CH₃ torsion in ethyl azide: the A–E splitting

The CH₃ group of ethyl azide (SMILES CCN=[N+]=[N-]), with the dihedral C–C–N–N near 70°, turns about its C–C bond. In cm⁻¹, on 2π-periodic functions,

H = −5.45 d²/dφ² + V, V = 1284(1 − cos 3φ)/2 + 2(1 − cos 6φ)/2.

V was fitted to MP2/def2-TZVP energies along a relaxed scan, and F = 5.45 comes from the reduced moment of inertia; the rounded numbers define H.

H mixes the waves exp(imφ) only within a class of m modulo 3. Let E_A and E_E be the lowest levels for m ≡ 0 and m ≡ 1, and bound δ = E_E − E_A. All claims are about this model, not about experiment.

Bounds, including derived ones, are rounded outwards (lower ones down, upper ones up). Widths, ratios and the difference of two Ritz values come from the printed numbers.

With c = cos 3φ, V = 644 − 642c − 2c² ≥ 0. The positive function exp(bc) has local energy Hψ/ψ = V + 49.05(bc − b²(1 − c²)). At b = 2.44 that is 351.9759 − 522.318c + 290.0241c², least at c = 0.900, so by Barta's inequality both levels are at least 116.80.

In plane waves the diagonal is 5.45m² + 643, and m is coupled to m ± 3 by −321 and to m ± 6 by −0.5. For E_E keep the 5 waves m = −5, −2, 1, 4, 7, whose diagonal entries are 779.25, 664.8, 648.45, 730.2, 910.05. The lowest eigenvector of this block is about (0.277, 0.552, 0.626, 0.440, 0.184), and gives E_E ≤ 139.2.

Since V ≥ 0 and E_E ≤ 139.2, on the omitted waves H − E_E is at least the diagonal matrix 5.45m² − 139.2, which is 209.6 at m = −8, 405.8 at m = 10, 520.25 at m = −11 and 781.85 at m = 13, and larger beyond. Eliminating them (a Schur complement) therefore takes at most Σₘ H_am H_mb/(5.45m² − 139.2) from the block, as a matrix in a and b. The corners lose 321²/209.6 + 0.5²/520.25 = 491.61 at m = −5 and 321²/405.8 + 0.5²/781.85 = 253.92 at m = 7; the off-diagonal entries beside them lose 0.766 and 0.396, and the diagonal loses 0.00119 at m = −2 and 0.000616 at m = 4. With 26 subtracted from its diagonal, the lowered block has the positive pivots 261.6, 243.1, 196.9, 178.9, 50. So E_E ≥ 26.

Keeping more waves of least |m| in each class gives (fewer than 3 do not bound δ, and are left out):

waves | E_A | E_E | δ | width/final δ | time
3 | ≤ 212.7 | ≤ 217.1 | no bound | – | 5 ms
5 | [79.5, 137.0] | [26, 139.2] | [−111, 60] | 5.2×10⁷ | 20 ms
7 | [121.1, 124.1] | [120.0, 124.6] | [−4.1, 3.5] | 2300000 | 30 ms
9 | [122.62, 122.75] | [122.59, 122.79] | [−0.16, 0.17] | 100000 | 50 ms
11 | [122.6681, 122.6710] | [122.6672, 122.6728] | [−0.0038, 0.0047] | 2600 | 70 ms
13 | [122.668873, 122.668916] | [122.668863, 122.668959] | [−6×10⁻⁵, 9×10⁻⁵] | 45 | 90 ms
15 | [122.66888239, 122.66888281] | [122.6688855, 122.6688867] | [2.6×10⁻⁶, 4.4×10⁻⁶] | 0.54 | 100 ms
17 | [122.6688824670, 122.6688824697] | [122.6688857800, 122.6688857876] | [3.310×10⁻⁶, 3.321×10⁻⁶] | 0.0033 | 200 ms
19 | [122.668882467391, 122.668882467403] | [122.668885781176, 122.668885781213] | [3.313773×10⁻⁶, 3.313822×10⁻⁶] | 1.5×10⁻⁵ | 200 ms

With 3 waves the omitted floor, 196.2 at |m| = 6, is not above the rounded upper bound 212.7, so E_A has no Schur bound. Barta's bound misses E_A by 5.9, or 1800000 times δ, and the Schur bound overtakes it with 7 waves. The two levels' brackets separate with 15 waves. The difference of two Ritz values is no bound: with 13 waves it is 4.3×10⁻⁵. For ethyl azide the splitting is 99.344 to 99.346 kHz, 6.08×10⁻⁷ of the free rotor's value 5.45 cm⁻¹.

Changing one thing at a time:

change | waves | E_A | δ | lower end/3.313773×10⁻⁶
CD₃ (F = 2.81) | 25 | [88.742, 88.743] | [9.133×10⁻¹⁰, 9.134×10⁻¹⁰] | 0.000276
CT₃ (F = 1.94) | 29 | [73.969, 73.970] | [2.518×10⁻¹², 2.519×10⁻¹²] | 7.60×10⁻⁷
cos 6φ term dropped | 19 | [122.33, 122.34] | [3.36183×10⁻⁶, 3.36188×10⁻⁶] | 1.01
coefficient 1284 lowered to 1100 | 19 | [113.34, 113.35] | [1.347×10⁻⁵, 1.348×10⁻⁵] | 4.06
coefficient 1284 raised to 1500 | 21 | [132.79, 132.80] | [7.148×10⁻⁷, 7.149×10⁻⁷] | 0.216

Without the term in cos 6φ H is Mathieu's operator with q = 1284/49.05 ≈ 26.1774. The deep-well formula 294.3·√(2/π)·q^(3/4)·exp(−4√q) gives 3.516×10⁻⁶, which is 1.05 times the certified 3.36183×10⁻⁶.

Gaps and ratios use the printed bounds unless stated. Intermediate decimals and uncertified values are each rounded from full precision. The final splitting is the row with 19 waves.